Moments of a positive wave function for a sextic potential in three dimensions

(a) A particle in three dimensions has H = −∇² + V with V = r⁶ + r⁴ − r² (ħ²/2m = 1). E₀ is its lowest energy with angular momentum ℓ = 1. Enclose E₀ by the method of Handy and Bessis, with no trial state.
(b) As in (a), with V = r⁶ + 2r⁴ − r².
(c) As in (a), with V = r⁶ + 4r⁴ − r².

Bounds are rounded outwards (lower ones down, upper ones up). Gaps and percentages come from the rounded numbers as printed.

(a) Writing ψ = rYf(r), with Y a spherical harmonic, makes f a radial function in 5 dimensions, with ∇²f = f″ + 4f′/r and weight r⁴.

The lowest eigenfunction f is positive, so μₙ = (r²ⁿ e^(−r⁴/4 − r²/4), f) are moments of a positive measure; set μ₀ = 1. Moving H onto the test function gives Eμₙ = (H(r²ⁿ e^(−r⁴/4 − r²/4)), f), which fixes each next moment.

Eμ₀ = 5μ₀/2 + 23μ₁/4 gives μ₁ = (4E − 10)/23. Now μ₁ ≥ 0, that is E ≥ 2.5.

Eμ₁ = −10μ₀ + 9μ₁/2 + 39μ₂/4 gives μ₂ = (16E² − 112E + 1100)/897. By Cauchy–Schwarz, μ₀μ₂ − μ₁² ≥ 0, that is −32E² + 68E + 2675 ≥ 0. Its real zeros are near −8.14 and 10.267. It is negative for E ≥ 10.3, so E₀ < 10.3.

Eμ₂ = −28μ₁ + 13μ₂/2 + 55μ₃/4 gives μ₃ = (64E³ − 864E² + 24784E − 72280)/49335. By Cauchy–Schwarz, μ₁μ₃ − μ₂² ≥ 0, that is −128E⁴ + 1168E³ + 49292E² − 230920E − 1198775 ≥ 0. Its real zeros are near −17.3, −3.21, 7.642 and 22.0. It is negative on [2.5, 7.6], so E₀ > 7.6.

So 7.60 ≤ E₀ ≤ 10.30, a gap of 30% of the height above the bottom of the well (8.92). Numerically (uncertified) E₀ ≈ 8.738. On the same scale the lower bounds 2.50 and 7.60 miss it by 70% and 13%, and the upper by 18%.

(b) The lowest eigenfunction f is positive, so μₙ = (r²ⁿ e^(−r⁴/4 − r²/2), f) are moments of a positive measure; set μ₀ = 1. Moving H onto the test function gives Eμₙ = (H(r²ⁿ e^(−r⁴/4 − r²/2)), f), which fixes each next moment.

Eμ₀ = 5μ₀ + 5μ₁ gives μ₁ = (E − 5)/5. Now μ₁ ≥ 0, that is E ≥ 5.

Eμ₁ = −10μ₀ + 9μ₁ + 9μ₂ gives μ₂ = (E² − 14E + 95)/45. By Cauchy–Schwarz, μ₀μ₂ − μ₁² ≥ 0, that is −2E² + 10E + 125 ≥ 0. Its real zeros are near −5.79 and 10.7916. It is negative for E ≥ 10.8, so E₀ < 10.8.

Eμ₂ = −28μ₁ + 13μ₂ + 13μ₃ gives μ₃ = (E³ − 27E² + 529E − 2495)/585. By Cauchy–Schwarz, μ₁μ₃ − μ₂² ≥ 0, that is −2E⁴ + 38E³ + 479E² − 5840E − 2525 ≥ 0. Its real zeros are near −13.7, −0.418, 9.2697 and 23.8. It is negative on [5, 9.26], so E₀ > 9.26.

So 9.26 ≤ E₀ ≤ 10.80, a gap of 15% of the height above the bottom of the well (9.94). Numerically (uncertified) E₀ ≈ 9.827. On the same scale the lower bounds 5.00 and 9.26 miss it by 49% and 5.7%, and the upper by 9.8%.

(c) The lowest eigenfunction f is positive, so μₙ = (r²ⁿ e^(−r⁴/4 − r²), f) are moments of a positive measure; set μ₀ = 1. Moving H onto the test function gives Eμₙ = (H(r²ⁿ e^(−r⁴/4 − r²)), f), which fixes each next moment.

Eμ₀ = 10μ₀ + 2μ₁ gives μ₁ = (E − 10)/2. Now μ₁ ≥ 0, that is E ≥ 10.

Eμ₁ = −10μ₀ + 18μ₁ + 6μ₂ gives μ₂ = (E² − 28E + 200)/12. By Cauchy–Schwarz, μ₀μ₂ − μ₁² ≥ 0, that is −E² + 16E − 50 ≥ 0. Its real zeros are near 4.26 and 11.7417. It is negative for E ≥ 11.75, so E₀ < 11.75.

Eμ₂ = −28μ₁ + 26μ₂ + 10μ₃ gives μ₃ = (E³ − 54E² + 1096E − 6880)/120. By Cauchy–Schwarz, μ₁μ₃ − μ₂² ≥ 0, that is −E⁴ + 44E³ − 506E² + 1240E + 3200 ≥ 0. Its real zeros are near −1.52, 6.71, 11.53061 and 27.3. It is negative on [10, 11.53], so E₀ > 11.53.

Eμ₃ = −54μ₂ + 34μ₃ + 14μ₄ gives μ₄ = (E⁴ − 88E³ + 3472E² − 59264E + 341920)/1680. By Cauchy–Schwarz, μ₂μ₄ − μ₃² ≥ 0, that is −E⁶ + 88E⁵ − 2538E⁴ + 27248E³ − 65616E² − 783040E + 5289600 ≥ 0. Its real zeros are near −5.56, 11.60207, 27.3 and 41.6. It is negative on [11.603, 11.75], so E₀ < 11.603.

So 11.530 ≤ E₀ ≤ 11.603, a gap of 0.63% of the height above the bottom of the well (11.6). Numerically (uncertified) E₀ ≈ 11.5825. On the same scale the lower bounds 10.000 and 11.530 miss it by 14% and 0.45%, and the upper bounds 11.750 and 11.603 by 1.4% and 0.18%.